Lehmann's bounds on four ¹Σg⁺ levels of two electrons on four charges 5/4 (line with spacings R, 2R/3 and R, R = 1.5 bohr)

Two electrons move in the continuum around fixed point charges: X(1), X(2), X(3) and X(4) lie on a line in that order, with spacings R, 2R/3 and R, where R = 1.5. In atomic units Ĥ = h₁ + h₂ + 1/r₁₂, with h = −∇²/2 − (5/4)/r_X(1) − (5/4)/r_X(2) − (5/4)/r_X(3) − (5/4)/r_X(4). Energies omit the Coulomb energy among the centres, (25/16)/1 + 2·(25/16)/1.5 + 2·(25/16)/2.5 + (25/16)/4 ≈ 5.286. The point group is D∞h, of whose rotations about the z axis only multiples of 45° are used to sort the states. In the sector ¹Σg⁺ (totally symmetric), the levels are E₀ ≤ E₁ ≤ …, with each multiplet counted once. Enclose the lowest few together.

Energy bounds are rounded outwards (lower ones and ρ down, upper ones up), and certified gaps are rounded up. Heights above E₀ and their percentages come from the printed bounds.

The states of h below −0.626 are counted by the eigenvalues above 1 of its Birman–Schwinger kernel. Expanding that in 1540 Sturmians, with a bound on the rest, shows that eigenvalue number 28 is at most 0.976, so there are only 27: 5×σg + 4×σu + 3×πu + 2×πg + 2×δg + δu + φu. Gaussian orbitals |i⟩ approximate those, and 2×πu + 2×σu + 2×σg + πg + δg more allow for correlation. Bounds on their residuals prove h ≥ Σ eᵢ|i⟩⟨i| − 0.626(1 − P), where P projects on all 39. These are the main ones used below, with their radius about the centre of charge, their mean inverse distance from each kind of centre (which shows where they sit) and their e:

orbital | √⟨r²⟩ | ⟨1/r_X(1)⟩ | ⟨1/r_X(2)⟩ | e
1σg | 1.06 | 0.54 | 1.34 | −3.404
1σu | 1.79 | 0.77 | 0.78 | −2.572
2σg | 2.19 | 0.85 | 0.64 | −2.092
3σg | 2.6 | 0.39 | 0.50 | −1.365
4σg | 4.2 | 0.34 | 0.34 | −0.961
5σg | 4.9 | 0.25 | 0.28 | −0.762

Without repulsion a configuration has its bare energy, the sum of its e. A state with an electron outside P is only known to lie above −3.404 − 0.626 = −4.030, a ceiling on every bound from these orbitals. Bazley's projection restores part of the repulsion: by Cauchy–Schwarz, 1/r₁₂ is at least the operator that is (Q r₁₂ Q)⁻¹ on a set Q of configurations and 0 elsewhere, so that replacement lowers every level.

Alone in Q, a configuration is lifted by 1/⟨r₁₂⟩, which is less than its true ⟨1/r₁₂⟩, while the others stay at their bare energies. The lowest few are:

sector | configuration | bare | ⟨r₁₂⟩ | bare + 1/⟨r₁₂⟩ | ⟨1/r₁₂⟩
¹Σg⁺ | (1σg)² | −3.404 − 3.404 = −6.808 | 1.350 | −6.07 | 0.989
¹Σg⁺ | 1σg 2σg | −3.404 − 2.092 = −5.496 | 2.192 | −5.04 | 0.655
¹Σg⁺ | (1σu)² | −2.572 − 2.572 = −5.144 | 2.250 | −4.70 | 0.656
¹Σg⁺ | 1σg 3σg | −3.404 − 1.365 = −4.769 | 2.639 | −4.39 | 0.485
¹Σg⁺ | 1σg 4σg | −3.404 − 0.961 = −4.365 | 4.017 | −4.12 | 0.339
¹Σg⁺ | (2σg)² | −2.092 − 2.092 = −4.184 | 2.701 | −3.81 | 0.598
¹Σg⁺ | 1σg 5σg | −3.404 − 0.762 = −4.166 | 4.700 | −3.95 | 0.275

That projection supplies a ρ ≤ Eₙ. Take the lowest n Ritz functions ψ of K correlated Gaussians, with upper bounds λ and residuals r = (Ĥ − λ)ψ. If their matrix of (Ĥ − x)(Ĥ − ρ) has k negative eigenvalues, then at least k levels lie between x and ρ, so Eₙ₋ₖ > x. That is Lehmann's bound. Even with half its kinetic energy, h is certified to stay above −4.6. So with T the electrons' kinetic energy and any s > 0, Ĥ + c ≥ (T + s)/2 for c = 9.2 + s/2. Dividing the product by Ĥ + c gives a weighted bound, in which (ρ + c)μ takes the place of ‖r‖² when x is near λ, for a certified μ ≥ 2⟨r|(T + s)⁻¹|r⟩. For comparison, "one by one" estimates the gap from applying that to single functions from the top down, each taking as its ρ the better of the result for the level above and Bazley's bound on it.

¹Σg⁺ has 7·8/2 (σg⊗σg) + 6·7/2 (σu⊗σu) + 5·6/2 (πu⊗πu) + 3·4/2 (πg⊗πg) + 3·4/2 (δg⊗δg) + 1·2/2 (δu⊗δu) + 1·2/2 (φu⊗φu) = 78 configurations. With Q made from the lowest orbitals:

orbitals | size of Q | E₀ ≥ | E₁ ≥ | E₂ ≥ | E₃ ≥ | E₄ ≥
1 | 1 | −6.068 | −5.496 | −5.144 | −4.769 | −4.365
2 | 2 | −6.054 | −5.496 | −4.769 | −4.681 | −4.365
3 | 4 | −6.034 | −5.001 | −4.769 | −4.598 | −4.365
5 | 5 | −6.027 | −5.001 | −4.769 | −4.597 | −4.365
7 | 10 | −6.013 | −4.990 | −4.590 | −4.374 | −4.365
12 | 15 | −6.013 | −4.989 | −4.585 | −4.371 | −4.365
18 | 29 | −6.005 | −4.976 | −4.580 | −4.362 | −4.091
27 | 39 | −6.004 | −4.975 | −4.578 | −4.362 | −4.088
33 | 59 | −5.983 | −4.949 | −4.568 | −4.357 | −4.073
39 | 78 | −5.970 | −4.943 | −4.559 | −4.344 | −4.071

Take n = 4, ρ = −4.071, s = 2 and c = 10.2. In brackets is each Ritz value's gap to its weighted lower bound, with both rounded outwards:

K | λ₀ | λ₁ | λ₂ | λ₃ | seconds
8 | −5.877 (1.852) | −4.789 (1.885) | −4.386 (1.759) | −4.230 (1.578) | 0.3
16 | −5.916 (0.189) | −4.872 (0.990) | −4.484 (0.905) | −4.302 (0.726) | 0.4
32 | −5.929 (0.041) | −4.901 (0.128) | −4.522 (0.275) | −4.325 (0.312) | 1
64 | −5.9338 (0.0059) | −4.908 (0.022) | −4.530 (0.045) | −4.331 (0.065) | 3.2
128 | −5.93442 (0.00070) | −4.9097 (0.0029) | −4.5320 (0.0061) | −4.3324 (0.0073) | 13
256 | −5.934492 (0.000080) | −4.90991 (0.00027) | −4.53225 (0.00057) | −4.33253 (0.00093) | 51

At K = 256, the certified gaps compare with the estimates from the matrix's diagonal alone:

level | ‖r‖²/(ρ − λ) | unweighted gap | μ(ρ + c)/(ρ − λ) | weighted gap | one by one
E₀ | 0.0850/1.863492 ≈ 0.046 | 0.047 | 2.40×10⁻⁵·6.129/1.863492 ≈ 7.9×10⁻⁵ | 0.000080 | 0.00012
E₁ | 0.0945/0.83891 ≈ 0.11 | 0.12 | 3.65×10⁻⁵·6.129/0.83891 ≈ 0.00027 | 0.00027 | 0.00055
E₂ | 0.0872/0.46125 ≈ 0.19 | 0.20 | 4.21×10⁻⁵·6.129/0.46125 ≈ 0.00056 | 0.00057 | 0.0012
E₃ | 0.101/0.26153 ≈ 0.39 | 0.38 | 3.96×10⁻⁵·6.129/0.26153 ≈ 0.00093 | 0.00093 | 0.00093

level | leading configurations (uncertified) | best enclosure | height above E₀
E₀ | (1σg)² 93% | [−5.934572, −5.934492] | —
E₁ | 1σg 2σg 81%, (1σu)² 10% | [−4.91018, −4.90991] | [1.024312, 1.024662] (±0.017%)
E₂ | (1σu)² 78%, 1σg 2σg 10% | [−4.53282, −4.53225] | [1.401672, 1.402322] (±0.023%)
E₃ | 1σg 3σg 87% | [−4.33346, −4.33253] | [1.601032, 1.602042] (±0.032%)